Which occupied and virtual blocks of T1 and T2 matter: 5 electrons in 5 orbitals of the radical C=C(Cl)[CH]C

The radical C₄H₆Cl (SMILES C=C(Cl)[CH]C, with its heavy atoms numbered from the left). Bond lengths in Å: C1–C2 1.37; C2–C4 1.38; C4–H8 1.08. We keep 5 electrons in 5 localized ROHF/6-31G orbitals of the doublet, and freeze the other 42. Filled in the mean field: 1 = σ(C4–H8), 2 = π(C1–C2–C4). Half filled: 3 = p(C1) − p(C4). Empty: 4 = π*(C1–C2–C4), 5 = σ*(C4–H8).

H = Σ h_pq E_pq + ½ Σ (pq|rs)(E_pq E_rs − δ_qr E_ps), where E_pq = a_p†a_q + b_p†b_q, and a and b annihilate up and down electrons. Our bounds are for this finite model, defined by these rounded integrals, with h_pq = h_qp, (pq|rs) = (qp|rs) = (rs|pq) and all others zero. All energies are in millihartree.
h11 = −2310, h22 = −1739, h33 = −1558, h44 = −1380, h55 = −1388, h15 = −144, h23 = 177, h24 = 18, h34 = 182
(11|11) = 691, (11|22) = 293, (11|33) = 346, (11|44) = 319, (11|55) = 645, (22|22) = 415, (22|33) = 343, (22|44) = 420, (22|55) = 289, (33|33) = 371, (33|44) = 358, (33|55) = 341, (44|44) = 446, (44|55) = 316, (55|55) = 651
(12|12) = 8, (13|13) = 22, (14|14) = 14, (15|15) = 159, (23|23) = 91, (24|24) = 99, (25|25) = 5, (34|34) = 99, (35|35) = 14, (45|45) = 10
(11|15) = 5, (11|23) = −94, (11|24) = 31, (11|34) = −108, (22|15) = 45, (22|23) = 7, (22|24) = −59, (22|34) = 13, (33|15) = 62, (33|23) = −10, (33|24) = 34, (33|34) = −13, (44|15) = 58, (44|23) = −2, (44|24) = −59, (44|34) = 3, (55|15) = −8, (55|23) = −94, (55|24) = 30, (55|34) = −107
(12|13) = −13, (12|14) = 10, (12|25) = 5, (12|35) = −9, (12|45) = 7, (13|14) = −17, (13|25) = −9, (13|35) = 15, (13|45) = −13, (14|25) = 7, (14|35) = −12, (14|45) = 10, (15|23) = −34, (15|24) = 8, (15|34) = −39, (23|24) = 10, (23|34) = 90, (24|34) = 1, (25|35) = −8, (25|45) = 6, (35|45) = −11

We want the energy E of the lowest doublet to within 0.7, using only some blocks of the three-index conditions. A block takes each factor from one class of the mean field's orbitals: occupied (o), {1,2}; singly occupied (s), {3}; virtual (v), {4,5}. The variational 2-RDM (two-electron reduced density matrix) lower bound, or bootstrap, is a semidefinite program. Its unknowns are the one- and two-body moments (expectation values), and it minimizes ⟨H⟩ under conditions that the true state meets. The moments that it finds, the minimizer, need not be those of any state. They can be taken real, and averaged over spin rotations and the changes of orbitals' signs that leave H unchanged. For an open shell, averaging over rotations makes the program smaller but the bound weaker. We start with the sum rules ⟨N⟩ = 5, ⟨E_pq N⟩ = 5⟨E_pq⟩ and ⟨S²⟩ = ¾, and with ⟨O†O⟩ ≥ 0 for every O that removes two electrons (the P condition), adds two (Q) or moves one (G). At each step we try further conditions, shortlist them, and from that list keep the cheapest that meets the target, or else the cheapest that gains at least nine tenths as much as the best. A new block can be a matrix of its own, or share one with other blocks, which adds the entries between them. If it joins the last matrix that we kept, we count only the rise in cost.

For orbital 1, say, α1 = a1†a1, β1 = b1†b1, α1′ = 1 − α1, n1 = E11, m1 = 2 − n1, q1 = n1 − 1, S1 is its spin, and z1, s1 and d1 project on zero, single and double occupation. A configuration lists the number of electrons in each orbital. The upper bound comes from a truncated configuration-interaction (CI) trial state, here CI in the configurations 22100, 21110, 20120, 02102, 12011, 12101, 21200, 11201, 01112, 11111, 20210 and 00122, at −6184.41. Its main configurations, with their weights rounded down, are 22100 92.5%, 21110 4.6%, 20120 1.7%, 02102 0.70%, 12011 0.07%, 12101 0.06%. We build several such states with the help of full CI, which is affordable here, and pick one with a small error. Full CI also guides the search, by showing how much is left to gain. Numbers are computed in floating point unless they are called proved. Proved bounds are rounded outwards. Unproved energies and gains can be off by 1 in their last digit, as we round them so that they add up. Working uses the printed numbers, an expectation value given without working uses the unrounded moments, and a 0 may be a small number rounded.

Step 1. P, Q and G give −6189.97, which leaves a gap of 5.56. We show a few of the moments, rounded, in units of 10⁻⁴. We mostly pick ones that differ a lot from the trial state's, or that a test below depends on.
moment | meaning | trial state | minimizer
d4 | π*(C1–C2–C4) doubly occupied | 176 | 289
d5 | σ*(C4–H8) doubly occupied | 76 | 96
m1n4 | holes in σ(C4–H8) times electrons in π*(C1–C2–C4) | 24 | 199
m1n5 | holes in σ(C4–H8) times electrons in σ*(C4–H8) | 328 | 405
S2·S5 | spin correlation of π(C1–C2–C4) and σ*(C4–H8) | 1 | 33
E42² | a pair from π(C1–C2–C4) to π*(C1–C2–C4) | −2563 | −3104
E41E53 | electrons from σ(C4–H8) to π*(C1–C2–C4) and from orbital 3 to σ*(C4–H8) | 38 | 286
Against the trial state, the minimizer changes the terms of H that move no electrons by +4.4. Among the others, it saves most on moving a pair from π(C1–C2–C4) to π*(C1–C2–C4) (−5.4), then two electrons from σ(C4–H8) and orbital 3 to π*(C1–C2–C4) and σ*(C4–H8) (−1.7).

To find the numbered tests, we scan thousands of simple three-index inequalities at the minimizer, and pick a few that it breaks, favouring short ones with a large estimated gain.

Erdahl's T1 condition is ⟨O†O + OO†⟩ ≥ 0 for any sum O of products of three annihilators. The three-body terms cancel.
(1) This tests the spins and occupations of σ(C4–H8), π*(C1–C2–C4) and σ*(C4–H8) with the T1 operators u = a1b4a5, v = a1a3b5 and w = b1a4a5, writing (u,v) for ⟨u†v + vu†⟩.
(u,u) = ⟨α1β4α5 + α1′β4′α5′⟩ = ⟨½ m1 − ¼ m1n4 − ¼ m1n5 + ¼ n4n5 − ⅓ S1·S4 + ⅓ S1·S5 − ⅓ S4·S5⟩ = ½(210) − ¼(199) − ¼(405) + ¼(175) − ⅓(23) + ⅓(0) − ⅓(8) ≈ −12.6, which is already impossible
(v,v) = ⟨α1α3β5 + α1′α3′β5′⟩ = ⟨¼ m1 + ¼ n5 − ¼ m1q3 − ¼ m1n5 + ¼ q3n5 + ⅓ S1·S3 − ⅓ S1·S5 − ⅓ S3·S5⟩ = ¼(210) + ¼(204) − ¼(−5) − ¼(405) + ¼(−1) + ⅓(−15) − ⅓(0) − ⅓(6) = −3.75, which is already impossible
(w,w) = ⟨β1α4α5 + β1′α4′α5′⟩ = ⟨½ m1 − ¼ m1n4 − ¼ m1n5 + ¼ n4n5 − ⅓ S1·S4 − ⅓ S1·S5 + ⅓ S4·S5⟩ = ½(210) − ¼(199) − ¼(405) + ¼(175) − ⅓(23) − ⅓(0) + ⅓(8) = −7.25, which is already impossible
(u,v) = ⟨−a5†b4†b5a3⟩ = ⟨−⅙ E43n5 − ⅓ E53E45⟩ = −⅙(−5) − ⅓(−45) ≈ 15.8
(u,w) = ⟨−a1†b4†b1a4⟩ = ⟨⅔ S1·S4⟩ = ⅔(23) ≈ 15.3
(v,w) = 0
For O = 3u − 2v − w, (O,O) = 9(−12.6) + 4(−3.75) + (−7.25) − 12(15.8) − 6(15.3) + 4(0) ≈ −417, which is impossible. The trial state gives 31.

T2 is like T1, but for products of a creator followed by two annihilators.
(2) This tests the amplitude for moving an electron from orbital 3 to π*(C1–C2–C4) with the T2 operators u = b5†b2a5, v = b5†b3a5 and w = b5†b4a5.
(u,u) = ⟨β2α5β5′ + β2′α5′β5⟩ = ⟨½ n5 − d5 − ⅔ S2·S5⟩ = ½(204) − 96 − ⅔(33) = −16, which is already impossible
(v,v) = ⟨β3α5β5′ + β3′α5′β5⟩ = ⟨½ n5 − d5 − ⅔ S3·S5⟩ = ½(204) − 96 − ⅔(6) = 2
(w,w) = ⟨β4α5β5′ + β4′α5′β5⟩ = ⟨½ n5 − d5 − ⅔ S4·S5⟩ = ½(204) − 96 − ⅔(8) ≈ 0.7
(u,v) = ⟨b3†b2α5 − b3†b2β5⟩ = ⟨⅙ E32n5 + ⅓ E52E35⟩ = ⅙(−3) + ⅓(−20) ≈ −7.2
(u,w) = ⟨b4†b2α5 − b4†b2β5⟩ = ⟨⅙ E42n5 + ⅓ E52E45⟩ = ⅙(5) + ⅓(−13) = −3.5
(v,w) = ⟨b4†b3α5 − b4†b3β5⟩ = ⟨⅙ E43n5 + ⅓ E53E45⟩ = ⅙(−5) + ⅓(−45) ≈ −15.8
For O = 2u + v + w, (O,O) = 4(−16) + 2 + 0.7 + 4(−7.2) + 4(−3.5) + 2(−15.8) ≈ −136, which is impossible. The trial state gives 65.

A condition's cost is its number of Lagrange multipliers: one for an equation or inequality, and r(r + 1)/2 for each spin block with r rows, which makes 1000 for P, Q and G. Its least eigenvalue is that of its matrix at the current minimizer, in the moments' units, with a row for each distinct product of operators. Its gain is the rise in the bound when we add it and solve again.
condition | cost | least eigenvalue | gain
T1 on ooo | 3 | 9382 | 0.00
T1 on oos | 11 | 4709 | 0.00
T1 on oov | 39 | −36 | 0.22
T1 on oss | 3 | 3.1 | 0.00
T1 on osv | 46 | −22 | 0.19
T1 on ovv | 39 | −37 | 0.22
T1 on ssv | 3 | 1.4 | 0.00
T1 on svv | 11 | 4699 | 0.00
T1 on vvv | 3 | 9398 | 0.00
T2 on o†oo | 39 | 0.67 | 0.00
T2 on o†os | 46 | −7.7 | 0.01
T2 on o†ov | 172 | −42 | 0.42
T2 on o†ss | 3 | 0.76 | 0.00
T2 on o†sv | 46 | 4681 | 0.00
T2 on o†vv | 39 | 9385 | 0.00
T2 on s†oo | 11 | 4707 | 0.00
T2 on s†os | 13 | 4870 | 0.00
T2 on s†ov | 46 | −15 | 0.07
T2 on s†ss | 1 | 5003 | 0.00
T2 on s†sv | 13 | 4872 | 0.00
T2 on s†vv | 11 | 4707 | 0.00
T2 on v†oo | 39 | 9373 | 0.00
T2 on v†os | 46 | 4682 | 0.00
T2 on v†ov | 172 | −53 | 0.23
T2 on v†ss | 3 | 9.9 | 0.00
T2 on v†sv | 46 | −2.1 | 0.00
T2 on v†vv | 39 | −5.5 | 0.01
We keep T2 on o†ov, and the gap falls to 5.14.

Step 2.
moment | meaning | trial state | minimizer
d5 | σ*(C4–H8) doubly occupied | 76 | 97
n4n5 | electrons in π*(C1–C2–C4) times electrons in σ*(C4–H8) | 24 | 169
S2·S3 | spin correlation of π(C1–C2–C4) and orbital 3 | −241 | −177
E42² | a pair from π(C1–C2–C4) to π*(C1–C2–C4) | −2563 | −3107
E53E45 | electrons from orbital 3 to σ*(C4–H8) and from σ*(C4–H8) to π*(C1–C2–C4) | −10 | −53

(3) This tests the amplitude for moving an electron from orbital 3 to π*(C1–C2–C4) with the T2 operators u = b5†b3a5 and v = b5†b4a5.
(u,u) = ⟨β3α5β5′ + β3′α5′β5⟩ = ⟨½ n5 − d5 − ⅔ S3·S5⟩ = ½(200) − 97 − ⅔(17) ≈ −8.3, which is already impossible
(v,v) = ⟨β4α5β5′ + β4′α5′β5⟩ = ⟨½ n5 − d5 − ⅔ S4·S5⟩ = ½(200) − 97 − ⅔(10) ≈ −3.7, which is already impossible
(u,v) = ⟨b4†b3α5 − b4†b3β5⟩ = ⟨⅙ E43n5 + ⅓ E53E45⟩ = ⅙(−2) + ⅓(−53) = −18
For O = u + v, (O,O) = −8.3 + (−3.7) + 2(−18) = −48, which is impossible. The trial state gives 20.1.

(4) This tests the amplitude for moving an electron from orbital 3 to π*(C1–C2–C4) with the T2 operators u = E35a1 and v = E45a1.
(u,u) = ⟨½ m1 + ½ n5 + ½ m1q3 − ½ m1n5 − ½ q3n5 − 2 S3·S5⟩ = ½(210) + ½(200) + ½(−13) − ½(398) − ½(−16) − 2(17) = −26.5, which is already impossible
(v,v) = ⟨n5 + ½ m1n4 − ½ m1n5 − ½ n4n5 − 2 S4·S5⟩ = 200 + ½(159) − ½(398) − ½(169) − 2(10) = −24, which is already impossible
(u,v) = ⟨½ E43m1 + E53E45⟩ = ½(−14) + (−53) = −60
For O = u + v, (O,O) = −26.5 + (−24) + 2(−60) = −170.5, which is impossible. The trial state gives 16.5.

From here on we list a block on its own only if its least eigenvalue is negative, and among the six lowest for single blocks. We try only a few shared matrices: up to five that add a block to the last matrix that we kept and, from step 3, up to two that pair new blocks of the other type, T1 or T2. Where there are more to choose from, we compare their least eigenvalues, and favour low ones. We solve with 31 conditions, and list 11.
condition | cost | least eigenvalue | gain
T1 on oov | 39 | −14 | 0.14
T1 on osv | 46 | −15 | 0.08
T2 on s†ov | 46 | −14 | 0.01
T2 on v†ov | 172 | −14 | 0.08
T2 on v†sv | 46 | −20 | 0.02
T2 on v†vv | 39 | −10 | 0.00
T2 on o†ov and s†oo in one matrix | 83 | −9.9 | 0.14
T2 on o†ov and s†ov in one matrix | 206 | −22 | 0.25
T2 on o†ov and v†ov in one matrix | 492 | −15 | 0.12
T2 on o†ov and v†sv in one matrix | 206 | −31 | 0.13
T2 on o†ov and v†vv in one matrix | 183 | −22 | 0.13
We keep T2 on o†ov and s†ov in one matrix, and the gap falls to 4.89.

Step 3.
moment | meaning | trial state | minimizer
m1n5 | holes in σ(C4–H8) times electrons in σ*(C4–H8) | 328 | 389
m2n5 | holes in π(C1–C2–C4) times electrons in σ*(C4–H8) | 22 | 196
n4n5 | electrons in π*(C1–C2–C4) times electrons in σ*(C4–H8) | 24 | 207
S4·S5 | spin correlation of π*(C1–C2–C4) and σ*(C4–H8) | −6 | 22
E42² | a pair from π(C1–C2–C4) to π*(C1–C2–C4) | −2563 | −3111

(5) This tests the amplitude for moving two electrons from σ(C4–H8) and π*(C1–C2–C4) to π(C1–C2–C4) and σ*(C4–H8) with the T2 operators u = a4†a1a5 and v = b2†a1b1.
(u,u) = ⟨α1α4′α5 + α1′α4α5′⟩ = ⟨½ n5 + ¼ m1n4 − ¼ m1n5 − ¼ n4n5 − ⅓ S1·S4 + ⅓ S1·S5 − ⅓ S4·S5⟩ = ½(197) + ¼(180) − ¼(389) − ¼(207) − ⅓(1) + ⅓(−3) − ⅓(22) ≈ −14.2, which is already impossible
(v,v) = ⟨α1β1β2′ + α1′β1′β2⟩ = ⟨½ m2 + z1 − ½ m1m2⟩ = ½(883) + 93 − ½(169) = 450
(u,v) = ⟨a5†b2†b1a4⟩ = ⟨⅓ E21E54 + ⅙ E51E24⟩ = ⅓(−164) + ⅙(22) = −51
For O = 7u + v, (O,O) = 49(−14.2) + 450 + 14(−51) ≈ −960, which is impossible. The trial state gives 254.

(6) This tests the amplitude for moving two electrons from σ(C4–H8) and orbital 3 to π*(C1–C2–C4) and σ*(C4–H8) with the T2 operators u = E45a1, v = E21a1 and w = E35a5.
(u,u) = ⟨n5 + ½ m1n4 − ½ m1n5 − ½ n4n5 − 2 S4·S5⟩ = 197 + ½(180) − ½(389) − ½(207) − 2(22) = −55, which is already impossible
(v,v) = ⟨½ m2 + z1 − ½ m1m2⟩ = ½(883) + 93 − ½(169) = 450
(w,w) = ⟨½ + ½ q3 − ½ n5 + d5 − ½ q3n5⟩ = 5000 + ½(30) − ½(197) + 95 − ½(−8) = 5015.5
(u,v) = ⟨½ E21E54⟩ = ½(−164) = −82
(u,w) = ⟨−½ E41E53 − ½ E51E43⟩ = −½(224) − ½(481) = −352.5
(v,w) = 0
For O = 12u + 2v + w, (O,O) = 144(−55) + 4(450) + 5015.5 + 48(−82) + 24(−352.5) + 4(0) = −13500.5, which is impossible. The trial state gives 3258.

We solve with 32 conditions, and list 13.
condition | cost | least eigenvalue | gain
T1 on oov | 39 | −27 | 0.25
T1 on osv | 46 | −17 | 0.16
T1 on ovv | 39 | −15 | 0.03
T1 on ssv | 3 | −11 | 0.02
T2 on v†ov | 172 | −28 | 0.15
T2 on v†vv | 39 | −26 | 0.04
T2 on o†ov, s†ov and o†oo in one matrix | 255 | −17 | 0.14
T2 on o†ov, s†ov and s†oo in one matrix | 119 | −15 | 0.21
T2 on o†ov, s†ov and v†ov in one matrix | 652 | −47 | 0.41
T2 on o†ov, s†ov and v†sv in one matrix | 286 | −18 | 0.17
T2 on o†ov, s†ov and v†vv in one matrix | 255 | −40 | 0.25
T1 on oov and svv in one matrix | 84 | −31 | 0.55
T1 on oov and osv in one matrix | 157 | −29 | 0.74
The last addition has raised the gain of T1 on oov from 0.14 to 0.25. We keep T1 on oov and osv in one matrix, and the gap falls to 4.15.

Step 4.
moment | meaning | trial state | minimizer
z1 | σ(C4–H8) empty | 76 | 97
S2·S3 | spin correlation of π(C1–C2–C4) and orbital 3 | −241 | −165
S3·S4 | spin correlation of orbital 3 and π*(C1–C2–C4) | −231 | −154
E42² | a pair from π(C1–C2–C4) to π*(C1–C2–C4) | −2563 | −3133
E41E13 | electrons from σ(C4–H8) to π*(C1–C2–C4) and from orbital 3 to σ(C4–H8) | −1 | 37
Against the trial state, the minimizer changes the terms of H that move no electrons by +2.5. Among the others, it saves most on moving a pair from π(C1–C2–C4) to π*(C1–C2–C4) (−5.6).

(7) This tests the amplitude for moving an electron from orbital 3 to π*(C1–C2–C4) with the T2 operators u = b1†a1b3, v = b1†a1b4 and w = a5†a1a3.
(u,u) = ⟨α1β1′β3 + α1′β1β3′⟩ = ⟨½ m1 − z1 − ⅔ S1·S3⟩ = ½(210) − 97 − ⅔(−3) = 10
(v,v) = ⟨α1β1′β4 + α1′β1β4′⟩ = ⟨½ m1 − z1 − ⅔ S1·S4⟩ = ½(210) − 97 − ⅔(−3) = 10
(w,w) = ⟨α1α3α5′ + α1′α3′α5⟩ = ⟨½ − ¼ m1 + ½ q3 − ¼ n5 − ¼ m1q3 + ¼ m1n5 − ¼ q3n5 + ⅓ S1·S3 − ⅓ S1·S5 − ⅓ S3·S5⟩ = 5000 − ¼(210) + ½(9) − ¼(192) − ¼(13) + ¼(381) − ¼(15) + ⅓(−3) − ⅓(−2) − ⅓(−1) ≈ 4992
(u,v) = ⟨−b4†b3α1′ + b4†b3β1′⟩ = ⟨−⅙ E43m1 + ⅓ E41E13⟩ = −⅙(−46) + ⅓(37) = 20
(u,w) = ⟨a5†b3†b1a3⟩ = ⟨⅙ E51 + ⅙ E51q3 + ⅓ E31E53⟩ = ⅙(−50) + ⅙(−10) + ⅓(−545) ≈ −192
(v,w) = ⟨a5†b4†b1a3⟩ = ⟨⅓ E41E53 + ⅙ E51E43⟩ = ⅓(197) + ⅙(458) = 142
For O = 15u − 14v + w, (O,O) = 225(10) + 196(10) + 4992 − 420(20) + 30(−192) − 28(142) = −8934, which is impossible. The trial state gives 4183.

We solve with 30 conditions, and list 9.
condition | cost | least eigenvalue | gain
T1 on ovv | 39 | −2.5 | 0.02
T1 on ssv | 3 | −1.5 | 0.01
T1 on oov, osv and oos in one matrix | 81 | −6.1 | 0.08
T1 on oov, osv and oss in one matrix | 35 | −22 | 0.19
T1 on oov, osv and ovv in one matrix | 179 | −25 | 0.60
T1 on oov, osv and svv in one matrix | 81 | −14 | 0.25
T1 on oov, osv and vvv in one matrix | 35 | −7.7 | 0.07
T2 on o†os and v†ss in one matrix | 65 | −14 | 0.07
T2 on o†sv and v†ss in one matrix | 65 | −10 | 0.04
We keep T1 on oov, osv and ovv in one matrix, and the gap falls to 3.55.

Step 5.
moment | meaning | trial state | minimizer
d4 | π*(C1–C2–C4) doubly occupied | 176 | 270
m1n5 | holes in σ(C4–H8) times electrons in σ*(C4–H8) | 328 | 357
S3·S4 | spin correlation of orbital 3 and π*(C1–C2–C4) | −231 | −151
E41² | a pair from σ(C4–H8) to π*(C1–C2–C4) | 0 | −366
E42² | a pair from π(C1–C2–C4) to π*(C1–C2–C4) | −2563 | −3103

(8) This tests the amplitude for moving a pair from π(C1–C2–C4) to π*(C1–C2–C4) with the T1 operators u = a1b1a5, v = a2b2a5 and w = a4b4a5.
(u,u) = ⟨α1β1α5 + α1′β1′α5′⟩ = ⟨½ n5 + z1 − ½ m1n5⟩ = ½(181) + 91 − ½(357) = 3
(v,v) = ⟨α2β2α5 + α2′β2′α5′⟩ = ⟨½ n5 + z2 − ½ m2n5⟩ = ½(181) + 264 − ½(82) = 313.5
(w,w) = ⟨α4β4α5 + α4′β4′α5′⟩ = ⟨1 − n4 − ½ n5 + d4 + ½ n4n5⟩ = 10000 − 884 − ½(181) + 270 + ½(96) = 9343.5
(u,v) = ⟨a2†b2†b1a1⟩ = ⟨½ E21²⟩ = ½(29) = 14.5
(u,w) = ⟨a4†b4†b1a1⟩ = ⟨½ E41²⟩ = ½(−366) = −183
(v,w) = ⟨a4†b4†b2a2⟩ = ⟨½ E42²⟩ = ½(−3103) = −1551.5
For O = 17u + 4v + w, (O,O) = 289(3) + 16(313.5) + 9343.5 + 136(14.5) + 34(−183) + 8(−1551.5) = −1435.5, which is impossible. The trial state gives 3085.

We solve with 29 conditions, and list 7.
condition | cost | least eigenvalue | gain
T1 on oov, osv, ovv and ooo in one matrix | 51 | −11 | 0.11
T1 on oov, osv, ovv and oos in one matrix | 115 | −10 | 0.41
T1 on oov, osv, ovv and oss in one matrix | 51 | −7.9 | 0.11
T1 on oov, osv, ovv and svv in one matrix | 115 | −9.9 | 0.32
T1 on oov, osv, ovv and vvv in one matrix | 51 | −8.9 | 0.13
T2 on o†ss and v†os in one matrix | 65 | −3.6 | 0.01
T2 on o†ss and v†sv in one matrix | 65 | −2.9 | 0.01
We keep T1 on oov, osv, ovv and oos in one matrix, and the gap falls to 3.14.

Step 6.
moment | meaning | trial state | minimizer
m2n4 | holes in π(C1–C2–C4) times electrons in π*(C1–C2–C4) | 1183 | 1382
S2·S3 | spin correlation of π(C1–C2–C4) and orbital 3 | −241 | −180
S3·S4 | spin correlation of orbital 3 and π*(C1–C2–C4) | −231 | −162
E32 | an electron from π(C1–C2–C4) to orbital 3 | −222 | −254
E42² | a pair from π(C1–C2–C4) to π*(C1–C2–C4) | −2563 | −3077

(9) This tests the amplitude for moving an electron from π(C1–C2–C4) to π*(C1–C2–C4) with the T1 operators u = a3b3a4, v = b2a3a4 and w = a2b2a3.
(u,u) = ⟨α3β3α4 + α3′β3′α4′⟩ = ⟨½ − ½ q3 − ½ s3 + ½ q3n4⟩ = 0
(v,v) = ⟨β2α3α4 + β2′α3′α4′⟩ = ⟨¼ m2 + ¼ n4 − ¼ m2q3 − ¼ m2n4 + ¼ q3n4 − ⅓ S2·S3 − ⅓ S2·S4 + ⅓ S3·S4⟩ = 65
(w,w) = ⟨α2β2α3 + α2′β2′α3′⟩ = ⟨½ − ½ m2 + ½ q3 + z2 − ½ m2q3⟩ = 4821
(u,v) = ⟨b3†b2 − b3†b2α3 − b3†b2α4⟩ = ⟨½ E32 − ½ E32n3 − ⅓ E32n4 − ⅙ E42E34⟩ = 0
(u,w) = ⟨−a4†b3†b2a2⟩ = ⟨−½ E32E42⟩ = 71
(v,w) = ⟨−a4†a2β2′ + a4†a2α3⟩ = ⟨⅙ E42 − ½ E42m2 + ⅙ E42q3 − ⅙ E32E43⟩ = 476
For O = 20u + 7v − w, (O,O) = 400(0) + 49(65) + 4821 + 280(0) − 40(71) − 14(476) = −1498, which is impossible. The trial state gives 2947.

We solve with 28 conditions, and list 8.
condition | cost | least eigenvalue | gain
T1 on ssv | 3 | −0.24 | 0.00
T1 on oov, osv, ovv, oos and ooo in one matrix | 59 | −5.4 | 0.08
T1 on oov, osv, ovv, oos and oss in one matrix | 59 | −7.0 | 0.14
T1 on oov, osv, ovv, oos and ssv in one matrix | 59 | −8.2 | 0.19
T1 on oov, osv, ovv, oos and svv in one matrix | 132 | −50 | 1.84
T1 on oov, osv, ovv, oos and vvv in one matrix | 59 | −4.9 | 0.11
T2 on o†ss and v†os in one matrix | 65 | −2.8 | 0.00
T2 on o†ss and v†sv in one matrix | 65 | −2.3 | 0.00
We keep T1 on oov, osv, ovv, oos and svv in one matrix, and the gap falls to 1.30.

Step 7.
moment | meaning | trial state | minimizer
s3 | orbital 3 singly occupied | 9982 | 9991
m1n4 | holes in σ(C4–H8) times electrons in π*(C1–C2–C4) | 24 | 59
m2n5 | holes in π(C1–C2–C4) times electrons in σ*(C4–H8) | 22 | 57
E31E54 | electrons from σ(C4–H8) to orbital 3 and from π*(C1–C2–C4) to σ*(C4–H8) | 77 | 121
E51E43 | electrons from σ(C4–H8) to σ*(C4–H8) and from orbital 3 to π*(C1–C2–C4) | 300 | 414
Against the trial state, the minimizer changes the terms of H that move no electrons by +1.19. Among the others, it saves most on moving two electrons from σ(C4–H8) and orbital 3 to π*(C1–C2–C4) and σ*(C4–H8) (−1.14), then two electrons from σ(C4–H8) and π(C1–C2–C4) to orbital 3 and σ*(C4–H8) (−0.82), then two electrons from σ(C4–H8) to orbital 3 and π*(C1–C2–C4) (−0.48).

(10) This tests the amplitude for moving two electrons from σ(C4–H8) and π*(C1–C2–C4) to orbital 3 and σ*(C4–H8) with the T2 operators u = b1†a3b3, v = a5†a3a4 and w = b5†a3b4.
(u,u) = ⟨β1′α3β3 + β1α3′β3′⟩ = ⟨½ − ½ q3 − ½ s3 + ½ m1q3⟩ = 3
(v,v) = ⟨α3α4α5′ + α3′α4′α5⟩ = ⟨¼ n4 + ¼ n5 + ¼ q3n4 − ¼ q3n5 − ¼ n4n5 + ⅓ S3·S4 − ⅓ S3·S5 − ⅓ S4·S5⟩ = 169
(w,w) = ⟨α3β4β5′ + α3′β4′β5⟩ = ⟨¼ n4 + ¼ n5 + ¼ q3n4 − ¼ q3n5 − ¼ n4n5 − ⅓ S3·S4 + ⅓ S3·S5 − ⅓ S4·S5⟩ = 316
(u,v) = ⟨a5†b3†b1a4⟩ = ⟨⅓ E31E54 + ⅙ E51E34⟩ = 18
(u,w) = ⟨b3†b5†b4b1⟩ = ⟨⅙ E31E54 − ⅙ E51E34⟩ = 42
(v,w) = ⟨a4†b5†b4a5⟩ = ⟨−⅔ S4·S5⟩ = 5
For O = 8u − v − w, (O,O) = 64(3) + 169 + 316 − 16(18) − 16(42) + 2(5) = −273, which is impossible. The trial state gives 273.

We solve with 26 conditions, and list 6.
condition | cost | least eigenvalue | gain
T1 on oov, osv, ovv, oos, svv and ooo in one matrix | 67 | −3.0 | 0.13
T1 on oov, osv, ovv, oos, svv and oss in one matrix | 67 | −11 | 0.25
T1 on oov, osv, ovv, oos, svv and ssv in one matrix | 67 | −9.3 | 0.25
T1 on oov, osv, ovv, oos, svv and vvv in one matrix | 67 | −1.9 | 0.08
T2 on o†ss and v†os in one matrix | 65 | −5.7 | 0.05
T2 on o†ss and v†sv in one matrix | 65 | −4.7 | 0.03
The last addition has raised the gain of T2 on o†ss and v†os in one matrix from 0.00 to 0.05. We keep T1 on oov, osv, ovv, oos, svv and oss in one matrix, and the gap falls to 1.05.

We stop here, at our limit of seven steps.

T2′ extends T2 by letting each of its two squares add its own single annihilators, on any of the same orbitals, to O.
These seven additions cost 1028, and fall short of the target. Leaving out each matrix in turn would lose 0.00 and 3.84. For comparison, P, Q and G would leave 0.84 with all of T1 at a cost of 875, or 0.44 with all of T2′ at a cost of 10455.

For the member of the multiplet with Sz = S, which S₊ annihilates, instead of the average over rotations, P, Q and G alone would cost 2795 and leave an energy gap of 2.00.

For the conditions that we kept, the Lagrange multipliers write H as a constant plus terms with nonnegative expectation values (a sum-of-squares certificate, too long to print). Rounding them and the trial state, checking in exact arithmetic and rounding the result outwards proves −6185.47 ≤ E ≤ −6184.41.
Evaluating the certificate in the trial state shows where the remaining gap is, rounded so as to add up: 0.14 in P, 0.07 in Q, 0.19 in G and 0.65 in T1 on oov, osv, ovv, oos, svv and oss in one matrix. The other condition has under 0.01. Full CI gives −6184.80, so 0.39 of the gap is the trial state's own error.